Casimir bounds for Cr₈ as a pair of butterflies linked at the bodies

All 8 sites are Cr³⁺ (s = 3/2). H = Σ J Sᵢ·Sⱼ over 12 bonds (model values, cm⁻¹):
J = 20 on 1–2, 1–3, 1–4, 2–3, 2–4, 5–6, 5–7, 5–8, 6–7, 6–8
J = 8 on 1–5, 2–6
Bound E₀, the lowest of its 65,536 energies, by splitting H into solvable pieces.

Bounds are rounded outwards (lower ones down, upper ones up). Gaps, the slack and its shares come from the printed numbers.

If H is a sum of pieces, E₀ is at least the sum of their lowest eigenvalues. S(A) sums the spins on the sites A, so S(A)² = Σ s(s+1) + 2Σ Sᵢ·Sⱼ. Two such spins of sizes a and b, coupled to c (written a ⊗ b → c), have S(A)·S(B) = [c(c+1) − a(a+1) − b(b+1)]/2. Images are under the 16 symmetries generated by (7 8), (3 4), (1 2)(5 6) and (1 5)(2 6)(3 7)(4 8).

Minimizing each bond, E₀ ≥ −10×20×(3/2)×(3/2 + 1) − 2×8×(3/2)×(3/2 + 1) = −810. That would need S₁·S(2,3,4,5) = −4×3.75 = −15, below its minimum −10.5.

A star is a site with some of its neighbours. A linear program shares the couplings among stars:
  4 S₁·S(2,3,4,5) ≥ −4×(3/2)×(6 + 1) = −42; likewise S₂·S(1,3,4,6), S₅·S(1,6,7,8) and S₆·S(2,5,7,8)
  6 S₁·S(2,3,4) ≥ −6×(3/2)×(9/2 + 1) = −49.5; likewise S₂·S(1,3,4), S₅·S(6,7,8) and S₆·S(5,7,8)
  10 S₁·S(3,4) ≥ −10×(3/2)×(3 + 1) = −60; likewise S₂·S(3,4), S₅·S(7,8) and S₆·S(7,8)
Pairs in several pieces get their full J: 2×6 + 2×4 = 20 on 1–2; 10 + 6 + 4 = 20 on 1–3; 2×4 = 8 on 1–5 (and pairs equivalent by symmetry). So E₀ ≥ −4×42 − 4×49.5 − 4×60 = −606. No weights do better: ⟨Sᵢ·Sⱼ⟩ = −2.25 on 1–2, 1–5, 2–6, 5–6; −3 on 1–3, 1–4, 2–3, 2–4, 5–7, 5–8, 6–7, 6–8 obeys all such inequalities at this energy. But it makes S(1,2,3)² = 11.25 + 2×(−2.25 − 2×3) = −5.25, below its minimum 0.75.

Adding triangles:
  4 S₁·S(3,4,5) ≥ −4×(3/2)×(9/2 + 1) = −33; likewise S₂·S(3,4,6), S₅·S(1,7,8) and S₆·S(2,7,8)
  6 S₁·S(3,4) ≥ −6×(3/2)×(3 + 1) = −36; likewise S₂·S(3,4), S₅·S(7,8) and S₆·S(7,8)
  5 S(1,2,3)² ≥ 5×(1/2)×(3/2) = 3.75; likewise S(1,2,4)², S(5,6,7)² and S(5,6,8)²
Pairs in several pieces get their full J: 2×10 = 20 on 1–2; 10 + 6 + 4 = 20 on 1–3; 2×4 = 8 on 1–5 (and pairs equivalent by symmetry). Subtract the squares' s(s+1) terms, 60×3.75 = 225. So E₀ ≥ −4×33 − 4×36 + 4×3.75 − 225 = −486. Bicliques such as S(1,2)·S(3,4) gain nothing.

S(A)², S(B)² and S(A)·S(B) commute, so mixed pieces are solvable too, bonded or not:
  4 S₁·S(3,4,5) ≥ −4×(3/2)×(9/2 + 1) = −33; likewise S₂·S(3,4,6), S₅·S(1,7,8) and S₆·S(2,7,8)
  16 S(1,2)·S(3,4) + 10 S(1,2)² is least at 3 ⊗ 3 → 0: 16×(−12) + 10×12 = −72 [2 images]
Pairs in several pieces get their full J: 16 + 4 = 20 on 1–3; 2×4 = 8 on 1–5 (and pairs equivalent by symmetry). Subtract the squares' s(s+1) terms, 40×3.75 = 150. So E₀ ≥ −4×33 − 2×72 − 150 = −426.

Any state's mean energy bounds E₀ from above. A collinear state with 3, 4, 5, 6 down frustrates 1–2, 5–6 and gives −8×45 − 2×18 + 2×45 = −306. In a coupled state Sᵢ acts as gᵢS(A) (projection theorem), with g = 1 at first. Joining A to B adds the energy K times the product S(A)·S(B), where K = Σ J gᵢgⱼ over the bonds between them:
  Align S(3,4) to 3: g = 1/2.
  Align S(7,8) to 3: g = 1/2.
  S₁ with S(3,4), 3/2 ⊗ 3 → 3/2: product (3.75 − 3.75 − 12)/2 = −6, K = 2×20×(1/2) = 20, energy −120; g scales by (3.75 − 6)/3.75 = −3/5 and 8/5.
  S(1,3,4) with S₆, 3/2 ⊗ 3/2 → 3: product (12 − 3.75 − 3.75)/2 = 2.25, K = 0, energy 0; g scales by 1/2 and 1/2.
  S(1,3,4,6) with S₂, 3 ⊗ 3/2 → 3/2: product (3.75 − 12 − 3.75)/2 = −6, K = 20×(−3/10) + 2×20×(2/5) + 8×(1/2) = 14, energy −84; g scales by (12 − 6)/3.75 = 8/5 and −3/5.
  S(1,2,3,4,6) with S₅, 3/2 ⊗ 3/2 → 3: product (12 − 3.75 − 3.75)/2 = 2.25, K = 8×(−12/25) + 20×(4/5) = 12.16, energy 27.36; g scales by 1/2 and 1/2.
  S(1…6) with S(7,8), 3 ⊗ 3 → 0: product (0 − 12 − 12)/2 = −12, K = 2×20×(1/2)×(1/2) + 2×20×(2/5)×(1/2) = 18, energy −216.
So E₀ ≤ −120 − 84 + 27.36 − 216 = −392.64, with S = 0.

method | certified E₀ | relative gap to −407.98
12 bonds | ≥ −810.00 | 98.5%
+ 48 stars | ≥ −606.00 | 49%
+ 4 triangles | ≥ −486.00 | 19%
+ 3 bicliques | ≥ −486.00 | 19%
6 pieces as above | ≥ −426.00 | 4.4%
SDP, ⟨O†O⟩ ≥ 0 for O linear in the spins (7 moments, <0.1 s) | ≥ −510.01 | 25%
SDP, O quadratic (67 moments, <0.1 s) | ≥ −409.82 | 0.45%
collinear | ≤ −306.00 | 25%
coupled | ≤ −392.64 | 3.8%
matrix-product state (16 multiplets kept, S = 0, 0.3 s) | ≤ −407.98 | 0

Uncertified ⟨Sᵢ·Sⱼ⟩, averaged over images, in the matrix-product state (coupled state in brackets): 2.09 (1.80) on 1–2, −2.88 (−2.70) on 1–3, −1.93 (−2.04) on 1–5. The last split's slack, −407.98 + 426 = 18.02, divides among its pieces by how far their means in that state (from unrounded correlations) exceed their minima:
piece | mean | minimum | share with images
16 S(1,2)·S(3,4) + 10 S(1,2)² | −67.46 | −72 | 50%
4 S₁·S(3,4,5) | −30.77 | −33 | 50%